Two qubits, and two modes with transverse coupling

With Pauli matrices X, Y, Z and untruncated oscillators a and b, in units of a's quantum,
H = Z₁ + Z₂ + a†a + 0.5b†b + (0.3X₁ + 0.15X₂)(a + a†) + 0.6(X₁ + X₂)(b + b†).
Bound the ground energy E from below, by sums of squares and by constraints on the ground state's moments.

Bounds are rounded outwards (lower ones down, upper ones up). Gaps and percentages come from the printed numbers, unless stated otherwise.

H is real and commutes with Z₁Z₂(−1)^(a†a + b†b). A Ritz state with up to 25 quanta gives E ≤ −3.422399, which is S ≈ 1.42 below the uncoupled level at −2.000. Dropping the squares A†A with A = 0.3X₁ + 0.15X₂ + a and 0.5A†A with A = 1.2(X₁ + X₂) + b leaves −1.5525 + Z₁ + Z₂ − 1.53X₁X₂, so E ≥ −4.0707, a gap of 0.46 S.

Any other squares A†A may be dropped too, if what remains acts on the qubits alone. Letting A combine a, a†, b, b† and qubit operators of the same symmetry gives −3.5141, closing 86% of that gap. Further terms in A, the best pair first, with the runners-up in brackets:
X₁X₂b and X₁X₂b†: −3.4392, 97% closed (in their place, the pair with Z₁Z₂b would reach about −3.4642 and that with Y₁Y₂b −3.4685).
X₁X₂a and X₁X₂a†: −3.4359, 98% closed (in their place, the pair with iY₁X₂a would reach about −3.4366 and that with Z₁a −3.4369).

Pruned and rounded, such a certificate is H = R + Σ Qᵢⱼvᵢ†vⱼ, with Q positive semidefinite and given by its lower triangle:
v = (X₁, iY₁, X₂, iY₂, Z₁X₂, a, b, b†, X₁X₂b, X₁X₂b†),
Q = [0.733; −0.23, 0.083; 0.463, −0.137, 1.45; −0.142, 0.048, −0.373, 0.136; 0.004, 0, 0.143, 0, 0.053; 0.3, 0, 0.15, 0, 0, 1; 0.219, −0.076, 0.381, −0.106, 0.03, 0, 0.125; 0.214, −0.076, 0.214, −0.106, −0.03, 0, 0.089, 0.125; 0.219, −0.076, 0.381, −0.106, 0.03, 0, 0.124, 0.089, 0.125; −0.214, 0.076, −0.214, 0.106, 0.03, 0, −0.089, −0.124, −0.089, 0.125].
Expanding reproduces H's terms with oscillators, for example:
X₁a: 0.3
X₂a: 0.15
X₁b: 0.219 + 0.214 + 0.381 − 0.214 = 0.6
X₂b: 0.219 − 0.214 + 0.381 + 0.214 = 0.6
a†a: 1
b†b: 0.125 + 0.125 + 0.125 + 0.125 = 0.5
iY₁b: 0.076 − 0.076 + 0.03 − 0.03 = 0
iY₂b: 0.106 − 0.106 = 0
X₁Z₂b: 0.106 − 0.106 = 0
Z₁X₂b: 0.076 − 0.076 + 0.03 − 0.03 = 0
What remains is R = −2.705 + 0.254(Z₁ + Z₂) − 0.678X₁X₂ − 0.096Y₁Y₂, whose lowest eigenvalue gives E ≥ −3.479. This short version closes 91% of the first gap.

Allowing every A that is linear in the oscillators is the same as minimizing ⟨H⟩ over moments of degree 2 with all ⟨A†A⟩ ≥ 0, and gives −3.4355. An eigenstate also has ⟨[H, O]⟩ = 0, which that optimum violates. Of the most violated cases, these four gain most, with shares from unrounded bounds:
[H, X₁Z₂b] = −0.6Z₂ − 0.6iX₁Y₂ − 0.5X₁Z₂b + 2iY₁Z₂b − 0.3i(X₁Y₂ab + X₁Y₂a†b) − 1.2i(X₁Y₂b² + X₁Y₂b†b) has the mean −0.31. Imposed alone, it closes 37% of what is left.
[H, Z₁X₂b] = −0.6Z₁ − 0.6iY₁X₂ − 0.5Z₁X₂b + 2iZ₁Y₂b − 0.6i(Y₁X₂ab + Y₁X₂a†b) − 1.2i(Y₁X₂b² + Y₁X₂b†b) has the mean −0.32. Imposed alone, it closes 36% of what is left.
[H, X₁X₂b²] = −1.2(X₁b + X₂b) − X₁X₂b² + 2i(X₁Y₂b² + Y₁X₂b²) has the mean 0.56. Imposed alone, it closes 19% of what is left.
[H, iY₂b] = −0.6Z₂ − 0.6iX₁Y₂ + 2X₂b − 0.5iY₂b − 0.3(Z₂ab + Z₂a†b) − 1.2(Z₂b² + Z₂b†b) has the mean 0.31. Imposed alone, it closes 4.4% of what is left.
A ground state has ⟨O†[H, O]⟩ ≥ 0 as well, since O cannot lower its energy. The cases that limit the fourth moments are
O = a²: ⟨0.6X₁a†²a + 0.3X₂a†²a + 2a†²a²⟩ ≤ 0.
O = ab: ⟨0.6(X₁a†b†a + X₂a†b†a) + 0.3X₁a†b†b + 0.15X₂a†b†b + 1.5a†b†ab⟩ ≤ 0.
O = b²: ⟨1.2(X₁b†²b + X₂b†²b) + b†²b²⟩ ≤ 0.

In the table O runs over the products whose commutator fits the degree, and ⟨Oᵢ†[H, Oⱼ]⟩ is a positive matrix.
constraints | moments | lower bound | gap/S | time
degree 2: squares | 65 | −3.4355 | 0.0092 | 20 ms
and [H, O] | 65 | −3.4245 | 0.0015 | 20 ms
and O†[H, O] | 65 | −3.4244 | 0.0014 | 70 ms
degree 4: squares alone | 291 | −3.4355 | 0.0092 | 0.3 s
and O†[H, O] for O = a², ab, b² | 291 | −3.4267 | 0.0030 | 0.2 s
and [H, O] | 291 | −3.42301 | 4.3e-4 | 0.3 s
and O†[H, O] | 291 | −3.422417* | 1.3e-5 | 2 s
*Proved, but the solver was too inaccurate to tell whether these constraints give more.
Squares of degree 4 alone gain nothing, as their quartic terms cannot cancel. The solver's residuals are bounded with the ground state's ‖aᵏψ‖ ≤ 0.45ᵏ and ‖bᵏψ‖ ≤ 2.4ᵏ, which follow from taking those powers for O. Maximizing ⟨H⟩ under the last row's constraints gives E ≤ −3.422321 with no trial state.

With ⟨H⟩ held below the Ritz bound, the sixth row encloses these moments of the equal mixture of ground states:
moment | first row's optimum (uncertified) | proved
⟨Z₁⟩ | −0.347 | [−0.339, −0.333]
⟨Z₂⟩ | −0.359 | [−0.351, −0.345]
⟨X₁a⟩ | −0.399 | [−0.403, −0.400]
⟨X₂a⟩ | −0.395 | [−0.399, −0.395]
⟨X₁b⟩ | −2.106 | [−2.13, −2.10]
⟨X₂b⟩ | −2.097 | [−2.12, −2.10]
⟨a²⟩ | 0.179 | [0.179, 0.181]
⟨a†a⟩ | 0.177 | [0.177, 0.179]
⟨b†b⟩ | 4.989 | [4.99, 5.08]